BeC₃²¹⁺ as an irregular cluster: a two-sided bound from Temple's inequality, with the next level bounded by Sturmians

An electron moves around these fixed nuclei, with positions (x, y, z) in bohr:
  1: charge 4 at (−0.44, 0.12, −0.01)
  2: charge 6 at (−0.03, 0.13, 0.03)
  3: charge 6 at (−0.14, −0.23, 0)
  4: charge 6 at (0.29, 0.06, −0.02)
E is the ground-state energy. In atomic units, without the constant repulsion between the nuclei, H = −∇²/2 + V, where V is the sum over the nuclei of −(charge)/(distance from the nucleus). Write Δ for ∇².
A variational calculation with many Gaussians gives E ≈ −64.18 (computed). It guides the search, but the proof does not rely on it. The task is to bound E from both sides, without a basis set. Proved bounds are rounded outwards at each step, and the window comes from the printed bounds.

Let E₁ be the next level. On these states (H − E)(H − E₁) ≥ 0, as no level lies between. For a trial state with mean ⟨H⟩ < E₁ and variance σ² = ⟨H²⟩ − ⟨H⟩², that gives
  ⟨H⟩ − σ²/(E₁ − ⟨H⟩) ≤ E ≤ ⟨H⟩ (Temple's inequality).
E₁ may be replaced by a proved lower bound that is still above ⟨H⟩, but not by a variational estimate, which is too high. So first bound E₁ from below.

Let T = (k² − ∇²)/2. By the Birman–Schwinger principle, H has as many levels below −k²/2 as −kT⁻¹V has eigenvalues above k. For one nucleus of charge Z, that operator's eigenvalues are Z/n, and its eigenfunctions are the Sturmians of shell n, which are hydrogen-like orbitals that all have the exponent k. Keep the shells n ≤ N on each nucleus, and raise its other eigenvalues to Z/(N + 1). In the inner product ⟨f|T|g⟩, that gives
  −kT⁻¹V ≤ C + F,
where the number C is the sum of Z/(N + 1) over the nuclei, and F is the sum of Z(1/n − 1/(N + 1)) times the projection on each shell that is kept. F has finite rank, so its eigenvalues are those of a small matrix of the Sturmians' overlaps. These are polynomials times exponentials, such as (1 + kR) exp(−kR) for two 1s Sturmians a distance R apart. If C plus F's second largest eigenvalue on these states is at most k, then E₁ ≥ −k²/2. Here are the smallest such k, rounded up, as shells are added:
  N | size of the matrix | C | k | F's two largest eigenvalues | −k²/2, rounded down
  1 | 4 | 11.000 | 14 | 3.199, 2.985 | −98.0
  2 | 20 | 7.333 | 11.4 | 4.882, 4.039 | −65.0
  3 | 56 | 5.500 | 10.5 | 6.491, 4.931 | −55.2
At k = 10.5, the condition was verified in interval arithmetic, which proves E₁ ≥ −55.2.

Terms that are alike share a coefficient, and are written as sums:
  Σ is over all the nuclei
  Σ_A is over nucleus 1
  Σ_B is over nucleus 2
  Σ_C is over nucleus 3
  Σ_K is over the pair (2, 4), 0.33 apart
  Σ_L is over the pair (1, 2), 0.41 apart
  Σ_M is over the pair (2, 3), 0.38 apart
  Σ_N is over the pair (1, 3), 0.46 apart
  Σ_O is over the pair (3, 4), 0.52 apart
  Σ_U is over the triple (2, 3, 4)
Inside a sum, a, b and d are the electron's distances from the first, second and third nucleus. So |∇a| = 1 and Δa = 2/a, and c = ∇a·∇b is the cosine of the angle between the directions to the two nuclei. Also r² = x² + y² + z².

Now take ψ = P, with P a combination of Slater-like functions, so that Hψ = VP − ΔP/2. The variance is the mean square of Hψ/ψ − ⟨H⟩, the deviation of the local energy. The tables of regions show where that is large, but do not steer the search. Each round scans a fixed list of functions, with exponents and constants sized from the variational calculation, skipping any that are nearly combinations of those in use. Of the candidates that do not raise ⟨H⟩ too far, it keeps the one that gives the least σ². The others shown are sampled afterwards, favouring a low σ² or ⟨H⟩ but leaving out near-ties with the one kept. These rounds are only computed, and the last state is then treated rigorously.

Using the computed E, draw an exponent at random near 0.9√(−2E), and round it. Start with equal orbitals on all the nuclei, P = Σ(exp(−9.7a)).
Then ⟨H⟩ ≈ −55.90 and σ² ≈ 1200. Temple's correction is about 1200/0.70 ≈ 1700.

Round 1. The variance comes from these regions:
  region | probability | share of σ² | mean deviation there
  within 0.1 of nucleus 1 | 6% | 47% | 70
  within 0.1 of nucleus 2 | 7% | 9% | 12
  within 0.1 of nucleus 3 | 6% | 14% | 28
  within 0.1 of nucleus 4 | 6% | 14% | 28
  in between | 69% | 15% | −11
  over 0.3 from every nucleus | 6% | 1% | −10
Some of the candidates have these Laplacians:
  f = Σ_C(a² exp(−15a)), Δf = Σ_C((6 − 90a + 225a²) exp(−15a)).
  f = Σ_K((b − a) exp(−9.7b)), Δf = Σ_K((−2/a + 2/b − 19.4(b − a)/b + 19.4(c − 1) + 94.09(b − a)) exp(−9.7b)).
  f = Σ_M((a + b)² exp(−4.85a − 4.85b)), Δf = Σ_M((4(a + b)/a − 9.7(a + b)²/a + 4(a + b)/b − 9.7(a + b)²/b + 4(1 + c) − 38.8(1 + c)(a + b) + 47.045(1 + c)(a + b)²) exp(−4.85a − 4.85b)).
  f = Σ_L(exp(−9.7b)/(0.2 + a)), Δf = Σ_L((−19.4/(b(0.2 + a)) + 94.09/(0.2 + a) − 2/(a(0.2 + a)²) + 19.4c/(0.2 + a)² + 2/(0.2 + a)³) exp(−9.7b)).
  f = Σ_C(exp(−9.7a)/(0.2 + a)), Δf = Σ_C((−19.4/(a(0.2 + a)) + 94.09/(0.2 + a) − 2/(a(0.2 + a)²) + 19.4/(0.2 + a)² + 2/(0.2 + a)³) exp(−9.7a)).
  f = Σ_M(exp(−4.85a − 4.85b)), Δf = Σ_M((−9.7/a − 9.7/b + 47.045(1 + c)) exp(−4.85a − 4.85b)).
With the coefficients that minimize σ² for each of the 90 candidates, the results include:
  function | its coefficient | ⟨H⟩ | σ²
  Σ_C(a² exp(−15a)) | 120 | −57.65 | 691
  Σ_K((b − a) exp(−9.7b)) | 1.4 | −56.65 | 1130
  Σ_M((a + b)² exp(−4.85a − 4.85b)) | 27 | −59.07 | 198
  Σ_L(exp(−9.7b)/(0.2 + a)) | 1.1 | −58.83 | 1040
  Σ_C(exp(−9.7a)/(0.2 + a)) | −0.065 | −55.94 | 1170
  Σ_U((a + b + d) exp(−3.3a − 3.3b − 3.3d)) | 20 | −62.51 | 104
  Σ_M(exp(−4.85a − 4.85b)) | 20 | −61.86 | 101
Keep Σ_M(exp(−4.85a − 4.85b)). Rounded, P = Σ(exp(−9.7a)) + 20 Σ_M(exp(−4.85a − 4.85b)).
Then ⟨H⟩ ≈ −61.9 and σ² ≈ 100. Temple's correction is about 100/6.7 ≈ 15.

Round 2. The variance comes from these regions:
  region | probability | share of σ² | mean deviation there
  within 0.1 of nucleus 1 | 1% | 14% | 25
  within 0.1 of nucleus 2 | 7% | 8% | −5
  within 0.1 of nucleus 3 | 7% | 6% | 4
  within 0.1 of nucleus 4 | 1% | 3% | −13
  in between | 78% | 68% | within ±0.5
  over 0.3 from every nucleus | 6% | 1% | −2.7
Some of the candidates have these Laplacians:
  f = Σ_K(exp(−9.7b)/(0.5 + a)), Δf = Σ_K((−19.4/(b(0.5 + a)) + 94.09/(0.5 + a) − 2/(a(0.5 + a)²) + 19.4c/(0.5 + a)² + 2/(0.5 + a)³) exp(−9.7b)).
  f = Σ_K(exp(−7.76a − 1.94b)), Δf = Σ_K((−15.52/a − 3.88/b + 3.7636(17 + 8c)) exp(−7.76a − 1.94b)).
  f = Σ_A(exp(−15a)), Δf = Σ_A((225 − 30/a) exp(−15a)).
  f = Σ_M(exp(−9.7b)/(0.5 + a)), Δf = Σ_M((−19.4/(b(0.5 + a)) + 94.09/(0.5 + a) − 2/(a(0.5 + a)²) + 19.4c/(0.5 + a)² + 2/(0.5 + a)³) exp(−9.7b)).
  f = Σ_K((a + b)² exp(−4.85a − 4.85b)), Δf = Σ_K((4(a + b)/a − 9.7(a + b)²/a + 4(a + b)/b − 9.7(a + b)²/b + 4(1 + c) − 38.8(1 + c)(a + b) + 47.045(1 + c)(a + b)²) exp(−4.85a − 4.85b)).
With the coefficients that minimize σ² for each of the 89 candidates, the results include:
  function | its coefficient | ⟨H⟩ | σ²
  Σ_M((a + b)² exp(−4.85a − 4.85b)) | 15 | −62.33 | 68.3
  Σ_K(exp(−9.7b)/(0.5 + a)) | no gain (meaning under about 1%)
  Σ_K(exp(−7.76a − 1.94b)) | 6.7 | −63.12 | 62.1
  Σ_A(exp(−15a)) | −0.51 | −62.26 | 79.0
  Σ_M(exp(−9.7b)/(0.5 + a)) | 0.32 | −61.72 | 99.6
  Σ_K((a + b)² exp(−4.85a − 4.85b)) | 8.5 | −62.46 | 89.9
Keep Σ_K(exp(−7.76a − 1.94b)). Rounded, P = Σ(exp(−9.7a)) + 20 Σ_M(exp(−4.85a − 4.85b)) + 7 Σ_K(exp(−7.76a − 1.94b)).
Then ⟨H⟩ ≈ −63.2 and σ² ≈ 63. Temple's correction is about 63/8.0 ≈ 7.9.

Round 3. The variance comes from these regions:
  region | probability | share of σ² | mean deviation there
  within 0.1 of nucleus 1 | under 0.5% | 10% | 18
  within 0.1 of nucleus 2 | 12% | 28% | 7
  within 0.1 of nucleus 3 | 4% | 4% | 1
  within 0.1 of nucleus 4 | 1% | 8% | −23
  in between | 77% | 49% | −1
  over 0.3 from every nucleus | 6% | 1% | −2.2
Some of the candidates have these Laplacians:
  f = Σ_L(exp(−9.7a)/(0.5 + b)), Δf = Σ_L((−19.4/(a(0.5 + b)) + 94.09/(0.5 + b) − 2/(b(0.5 + b)²) + 19.4c/(0.5 + b)² + 2/(0.5 + b)³) exp(−9.7a)).
  f = Σ_M((a² − b²) exp(−15a)), Δf = Σ_M((−90a + 30b²/a + 225a² − 225b² + 60bc) exp(−15a)).
  f = Σ_O(exp(−9.7a − 4.85b)), Δf = Σ_O((−19.4/a − 9.7/b + 23.5225(5 + 4c)) exp(−9.7a − 4.85b)).
  f = Σ_O(exp(−1.94a − 7.76b)), Δf = Σ_O((−3.88/a − 15.52/b + 3.7636(17 + 8c)) exp(−1.94a − 7.76b)).
  f = Σ_K(exp(−9.7a)/(0.2 + b)), Δf = Σ_K((−19.4/(a(0.2 + b)) + 94.09/(0.2 + b) − 2/(b(0.2 + b)²) + 19.4c/(0.2 + b)² + 2/(0.2 + b)³) exp(−9.7a)).
  f = Σ_K(exp(−1.94a − 7.76b)), Δf = Σ_K((−3.88/a − 15.52/b + 3.7636(17 + 8c)) exp(−1.94a − 7.76b)).
With the coefficients that minimize σ² for each of the 88 candidates, the results include:
  function | its coefficient | ⟨H⟩ | σ²
  Σ_L(exp(−9.7a)/(0.5 + b)) | −0.51 | −63.17 | 57.3
  Σ_M((a² − b²) exp(−15a)) | 6.8 | −63.43 | 51.4
  Σ_O(exp(−9.7a − 4.85b)) | 4.8 | −63.09 | 61.1
  Σ_O(exp(−1.94a − 7.76b)) | 19 | −63.88 | 30.7
  Σ_K(exp(−9.7a)/(0.2 + b)) | −2.3 | −63.66 | 39.3
  Σ_U((a + b + d) exp(−3.3a − 3.3b − 3.3d)) | 15 | −63.82 | 32.2
  Σ_K(exp(−1.94a − 7.76b)) | 13 | −63.88 | 31.6
Keep Σ_O(exp(−1.94a − 7.76b)). Rounded, P = Σ(exp(−9.7a)) + 40 Σ_M(exp(−4.85a − 4.85b)) + 20 Σ_K(exp(−7.76a − 1.94b)) + 20 Σ_O(exp(−1.94a − 7.76b)).
Then ⟨H⟩ ≈ −63.9 and σ² ≈ 31. Temple's correction is about 31/8.7 ≈ 3.6.

Round 4. The variance comes from these regions:
  region | probability | share of σ² | mean deviation there
  within 0.1 of nucleus 1 | under 0.5% | 2% | −7
  within 0.1 of nucleus 2 | 11% | 25% | 4
  within 0.1 of nucleus 3 | 3% | 17% | −6
  within 0.1 of nucleus 4 | 3% | 9% | 4
  in between | 76% | 46% | −0.5
  over 0.3 from every nucleus | 7% | 1% | −0.6
Some of the candidates have these Laplacians:
  f = Σ_M(a² exp(−9.7b)), Δf = Σ_M((6 − 19.4a²/b + 94.09a² − 38.8ac) exp(−9.7b)).
  f = Σ_K(exp(−7.5a − 7.5b)), Δf = Σ_K((−15/a − 15/b + 112.5(1 + c)) exp(−7.5a − 7.5b)).
With the coefficients that minimize σ² for each of the 87 candidates, the results include:
  function | its coefficient | ⟨H⟩ | σ²
  Σ_U((a + b + d) exp(−3.3a − 3.3b − 3.3d)) | 17 | −63.92 | 17.9
  Σ_K(exp(−9.7a)/(0.2 + b)) | −3.3 | −63.92 | 15.3
  Σ_M(a² exp(−9.7b)) | 32 | −63.86 | 21.1
  Σ_K(exp(−7.5a − 7.5b)) | no gain
Keep Σ_K(exp(−9.7a)/(0.2 + b)). Rounded, P = Σ(exp(−9.7a)) + 20 Σ_M(exp(−4.85a − 4.85b)) + 26 Σ_K(exp(−7.76a − 1.94b)) + 11 Σ_O(exp(−1.94a − 7.76b)) − 3.3 Σ_K(exp(−9.7a)/(0.2 + b)).
Then ⟨H⟩ ≈ −63.9 and σ² ≈ 15. Temple's correction is about 15/8.7 ≈ 1.7.

Round 5. The variance comes from these regions:
  region | probability | share of σ² | mean deviation there
  within 0.1 of nucleus 1 | under 0.5% | 11% | 8
  within 0.1 of nucleus 2 | 11% | 12% | 2.0
  within 0.1 of nucleus 3 | 2% | 19% | −7
  within 0.1 of nucleus 4 | 4% | 4% | −0.1
  in between | 76% | 52% | −0.2
  over 0.3 from every nucleus | 7% | 2% | 0.5
Some of the candidates have these Laplacians:
  f = Σ_L((a² − b²) exp(−15a)), Δf = Σ_L((−90a + 30b²/a + 225a² − 225b² + 60bc) exp(−15a)).
  f = Σ_B(a² exp(−9.7a)), Δf = Σ_B((6 − 58.2a + 94.09a²) exp(−9.7a)).
  f = Σ_M(a exp(−9.7b)), Δf = Σ_M((2/a − 19.4a/b + 94.09a − 19.4c) exp(−9.7b)).
  f = Σ_M(ab exp(−4.85a − 4.85b)), Δf = Σ_M((2a/b + 2b/a − 9.7a(2 + c) − 9.7b(2 + c) + 2c + 47.045ab(1 + c)) exp(−4.85a − 4.85b)).
  f = Σ_O(exp(−9.7a)/(0.2 + b)), Δf = Σ_O((−19.4/(a(0.2 + b)) + 94.09/(0.2 + b) − 2/(b(0.2 + b)²) + 19.4c/(0.2 + b)² + 2/(0.2 + b)³) exp(−9.7a)).
With the coefficients that minimize σ² for each of the 86 candidates, the results include:
  function | its coefficient | ⟨H⟩ | σ²
  Σ_L((a² − b²) exp(−15a)) | 2.8 | −64.03 | 10.3
  Σ_B(a² exp(−9.7a)) | 19 | −63.94 | 14.4
  Σ_M(a exp(−9.7b)) | 7.0 | −64.00 | 9.82
  Σ_M(ab exp(−4.85a − 4.85b)) | no gain
  Σ_O(exp(−9.7a)/(0.2 + b)) | 1.6 | −63.95 | 11.4
Keep Σ_M(a exp(−9.7b)). Rounded, P = Σ(exp(−9.7a)) + 34 Σ_M(exp(−4.85a − 4.85b)) + 40 Σ_K(exp(−7.76a − 1.94b)) + 20 Σ_O(exp(−1.94a − 7.76b)) − 4.6 Σ_K(exp(−9.7a)/(0.2 + b)) + 7 Σ_M(a exp(−9.7b)).
Then ⟨H⟩ ≈ −64.0 and σ² ≈ 9.9. Temple's correction is about 9.9/8.8 ≈ 1.1.

Round 6. The variance comes from these regions:
  region | probability | share of σ² | mean deviation there
  within 0.1 of nucleus 1 | under 0.5% | 4% | −9
  within 0.1 of nucleus 2 | 10% | 17% | 1.6
  within 0.1 of nucleus 3 | 3% | 1% | −0.6
  within 0.1 of nucleus 4 | 3% | 5% | 0.2
  in between | 76% | 69% | −0.3
  over 0.3 from every nucleus | 8% | 4% | 0.8
Some of the candidates have these Laplacians:
  f = Σ_N(b exp(−9.7a)), Δf = Σ_N((2/b − 19.4b/a + 94.09b − 19.4c) exp(−9.7a)).
  f = Σ_L(exp(−1.94a − 7.76b)), Δf = Σ_L((−3.88/a − 15.52/b + 3.7636(17 + 8c)) exp(−1.94a − 7.76b)).
  f = Σ_K(b² exp(−9.7a)), Δf = Σ_K((6 − 19.4b²/a + 94.09b² − 38.8bc) exp(−9.7a)).
  f = Σ_K((a − b) exp(−9.7a)), Δf = Σ_K((2/a − 19.4(a − b)/a − 2/b + 19.4(c − 1) + 94.09(a − b)) exp(−9.7a)).
With the coefficients that minimize σ² for each of the 85 candidates, the results include:
  function | its coefficient | ⟨H⟩ | σ²
  Σ_N(b exp(−9.7a)) | −1.1 | −64.01 | 9.49
  Σ_K(exp(−9.7b)/(0.5 + a)) | no gain
  Σ_L(exp(−1.94a − 7.76b)) | 9.1 | −64.08 | 6.53
  Σ_K(b² exp(−9.7a)) | 16 | −64.06 | 6.91
  Σ_K((a − b) exp(−9.7a)) | −6.2 | −64.02 | 8.33
Keep Σ_L(exp(−1.94a − 7.76b)). Rounded, P = Σ(exp(−9.7a)) + 30 Σ_M(exp(−4.85a − 4.85b)) + 40 Σ_K(exp(−7.76a − 1.94b)) + 21 Σ_O(exp(−1.94a − 7.76b)) − 5.7 Σ_K(exp(−9.7a)/(0.2 + b)) + 7.6 Σ_M(a exp(−9.7b)) + 9 Σ_L(exp(−1.94a − 7.76b)).
Then ⟨H⟩ ≈ −64.06 and σ² ≈ 6.7. Temple's correction is about 6.7/8.9 ≈ 0.75.
One more round still finds a gain, but only six rounds were planned, so stop here.

For the last state kept, integration with interval arithmetic on boxes, with separate bounds at the nuclei and far away, gives −64.087 ≤ ⟨H⟩ ≤ −64.040 and σ² ≤ 6.77. Temple's correction is at most 6.77/8.84 ≤ 0.766, which proves −64.853 ≤ E ≤ −64.040, a window of 0.81.